A renormalized lower bound for the interacting cluster chain

Each site n ∈ ℤ has a spin ½, with Pauli matrices Xₙ, Yₙ, Zₙ, and

H = Σₙ [−XₙZₙ₊₁Xₙ₊₂ − 0.5 Zₙ + 0.5 ZₙZₙ₊₁].

Bound the ground-state energy per site, e, by consistent marginals that a matrix-product tensor compresses.

Bounds are rounded outwards (lower ones down, upper ones up). Gaps come from the printed numbers.

Take the matrix-product state with A(↑) = [[5, 0], [0, −5]] and A(↓) = [[−3, −3], [3, −3]]. On the entries 11, 12, 22 of a symmetric M, its transfer map M → ΣAMAᵀ is [[34, 18, 9], [−9, −25, 9], [9, −18, 34]], with leading eigenvalue 43. Contracting with the fixed point [[0.500, 0], [0, 0.500]] (shown rounded) on both sides gives ⟨XₙZₙ₊₁Xₙ₊₂⟩ = 0.9735, ⟨Zₙ⟩ = 0.1628 and ⟨ZₙZₙ₊₁⟩ = 0.0265, so e ≤ −1.0416. Bond dimension χ = 48 gives e ≤ −1.07355. The best product state found has −0.78125, which puts the correlation energy at about 0.29230. Gaps to −1.07355, in brackets below, are fractions of that.

Minimizing the energy over density matrices of a window whose left and right marginals agree gives e ≥ −1.162 on 3 sites (30%), −1.162 on 4 (30%), −1.087 on 5 (4.6%), −1.087 on 6 (4.6%), −1.0783 on 7 (1.6%) and −1.0783 on 8 (1.6%), the last in 12 s.

Beyond six sites, keep only ω = (1⊗W⊗1)ρ(1⊗W⊗1)ᵀ, of side 4χ², where W sends the inner spins to the product of their matrices: ↑↑ → [[25, 0], [0, 25]], ↑↓ → [[−15, −15], [−15, 15]], ↓↑ → [[−15, 15], [15, 15]], ↓↓ → [[0, 18], [−18, 0]], and so on. If R and L multiply in one more spin's matrix on the right and on the left, the next length's ω′ ⪰ 0 has tr_right ω′ = (1⊗R)ω(1⊗R)ᵀ and tr_left ω′ = (L⊗1)ω(L⊗1)ᵀ. The state is also averaged over the rotation by π about z, which the six-site ρ must respect. The true state meets all these conditions whatever the tensor, so each entry below is a lower bound on e. A column ends when it stalls, closes the gap or grows costly.

sites | side of ρ | the tensor above | a χ = 3 tensor with energy −1.059 | a χ = 4 tensor with energy −1.07303
8 | 256 | −1.0783 (1.6%), 0.09 s | −1.0783 (1.6%), 0.3 s | −1.0783 (1.6%), 2 s
12 | 4096 | −1.0765 (1.0%), 0.1 s | −1.07444 (0.30%), 0.9 s | −1.07421 (0.23%), 11 s
16 | 65536 | −1.0764 (0.98%), 0.2 s | −1.07414 (0.20%), 2 s | −1.07379 (0.082%), 19 s
24 | 2²⁴ | −1.0764 (0.98%), 0.4 s | −1.07412 (0.20%), 3 s | −1.07374 (0.065%), 48 s
32 | 2³² | not run | −1.07412 (0.20%), 5 s | not run

Compression leaves a gap of 0.00019 at best in this table, 25 times smaller than the 0.00475 of eight full sites. A random χ = 2 tensor gives −1.0787 (1.8%) on 12 sites. Altogether −1.07374 ≤ e ≤ −1.07355. The lower bound comes from the table's entry for 24 sites and χ = 4, and the upper from the state with χ = 48, by separate certificates that are not printed.

uncertified mean | optimum on 24 sites, χ = 4 | a trial state of large χ
XₙZₙ₊₁Xₙ₊₂ | 0.9386 | 0.9392
Zₙ | 0.1664 | 0.1657
ZₙZₙ₊₁ | −0.1039 | −0.1030